Stability against breakup of K⁺ K⁺ μ⁻ μ⁻

Four point charges move in continuous three-dimensional space, with H = Σ pᵢ²/2mᵢ + Σᵢ<ⱼ qᵢqⱼ/rᵢⱼ and ħ = 1. Particles 1 to 4 are K⁺, K⁺, μ⁻, μ⁻, with charges +1, +1, −1, −1 and masses 4.672, 4.672, 1, 1 in muon masses, so that energies are in muonic hartree. Only Coulomb forces act, and nothing decays. E is the bottom of the spectrum, at zero total momentum, with identical particles symmetric in space. Labels such as 13 name groups of particles. Is there a bound state, and by how much?

All bounds are rounded outwards (lower ones down, upper ones up), with T and the required −V rounded up. Percentages come from the printed numbers and, except the first trial function's, are rounded down.

By the HVZ theorem the continuum starts at the lowest breakup into two fragments. A trial energy proves binding only against lower bounds on those. A fragment with no attraction counts as 0, and a pair with attraction −g/r and ν = 1/mᵢ + 1/mⱼ has −g²/(2ν). Triples are bounded below by a verified local energy (Barta) or by their pairs. Upper bounds come from Gaussians or from their own breakups. Rounded outwards:
13 (K⁺ μ⁻), 14, 23, 24: g = 1, ν = 1/4.672 + 1, energy [−0.41185, −0.41184]
123 (K⁺ K⁺ μ⁻), 124: [−0.44648, −0.44471], at least 7.9% below its pair 13
134 (K⁺ μ⁻ μ⁻), 234: [−0.43386, −0.43132], at least 4.7% below its pair 13

The breakups, up to symmetry, are:
fragments | their charges | energy
13 + 24 | 0, 0 | [−0.82370, −0.82368]
123 + 4 | +1, −1 | [−0.44648, −0.44471]
134 + 2 | −1, +1 | [−0.43386, −0.43132]
12 + 34 | +2, −2 | 0
The lowest is 13 + 24.

A first trial function is exp(−Σ aᵢⱼrᵢⱼ²), with a₁₃ = a₁₄ = a₂₃ = a₂₄ = 0.082 and the rest zero. Its kinetic energy is (3/2)Σaν ≈ (3/2)(4 × 0.082 × 1.214) ≈ 0.597. Each ⟨1/r⟩ is √(8/(πΩ)), where Ω is the pair's resistance in a network of conductances aᵢⱼ: Ω₁₂ = 12.20, Ω₁₃ = Ω₁₄ = Ω₂₃ = Ω₂₄ = 9.146, Ω₃₄ = 12.20. The potential energy is 0.4569 − 4 × 0.5277 + 0.4569 ≈ −1.197. The total, about −0.600, is 27% short of −0.82370.

Sums of such Gaussians, symmetrized and with every aᵢⱼ locally optimized as a random search adds terms, under a growing cap on their widths, give in ball arithmetic the upper bounds U. Margins are relative, and rounded down.
Gaussians | U | margin below −0.82370 | seconds
1 | −0.764 | −7.25% | 0.03
3 | −0.837 | 1.61% | 0.07
8 | −0.863 | 4.77% | 0.2
20 | −0.86851 | 5.44% | 0.8
60 | −0.86932 | 5.53% | 2.3
200 | −0.86936 | 5.54% | 13

U first passes −0.82370 with three Gaussians. The system is bound, by at least 0.0456. A separate comparison with the clamped-nuclei curve of H₂ gives E ≥ −0.9391, so the binding energy is at most 0.116.

In the last trial state (⟨1/r⟩ is rounded so as to raise the energy, and ⟨r⟩ is uncertified):
pairs | qᵢqⱼ | ⟨1/r⟩ | ⟨r⟩ | ⟨r⟩ of the pair alone
12 | +1 | 0.42527 | 2.88 | –
13, 14, 23, 24 | −1 | 0.63889 | 2.43 | 1.82
34 | +1 | 0.39158 | 3.33 | –
Its potential energy is thus V ≤ −1.7387, and its kinetic energy is found to be T ≤ 0.41023/m₁ + 0.41023/m₂ + 0.34688/m₃ + 0.34688/m₄. For other masses the same state, best dilated, gives E ≤ −V²/(4T). That proves binding if it's below each breakup whose fragments don't have opposite charges, since a 1/r tail binds any that do. For example:
change | T | E ≤ | those breakups ≥ | verdict
m₁ × 0.8 | 0.89133 | −0.8479 | −0.8064 (13 + 24) | bound
m₁ × 1.25 | 0.85182 | −0.8872 | −0.8388 (13 + 24) | bound
m₃ × 0.8 | 0.95610 | −0.7904 | −0.7534 (13 + 24) | bound
m₃ × 1.25 | 0.80000 | −0.9447 | −0.9050 (13 + 24) | bound
m₁ and m₂ × 0.8 | 0.91328 | −0.8275 | −0.7890 (13 + 24) | bound
m₁ and m₂ × 1.25 | 0.83425 | −0.9059 | −0.8539 (13 + 24) | bound
m₃ and m₄ × 0.8 | 1.0429 | −0.7246 | −0.6831 (13 + 24) | bound
m₃ and m₄ × 1.25 | 0.73063 | −1.0344 | −0.9862 (13 + 24) | bound
At the original masses it's enough that −V ≥ 1.6925 > √(4 × 0.86938 × 0.82370). The repulsions add up to at most 0.8169 and can only raise thresholds, so they could all be 5.6% stronger.

Suppose that only one level of the trial state's symmetry lay below ρ = −0.82370, which isn't proved. With the state's variance of 0.00593 and ρ − U ≥ 0.0456, Temple's inequality would give E ≥ −0.86936603 − 0.00593/0.0456 ≥ −1.000, no better than −0.9391. A further calculation, which weights the residual by the inverse kinetic energy (Lehmann and Goerisch), would give −0.8694077. Without the hypothesis, this shows only that some level lies between that value and ρ.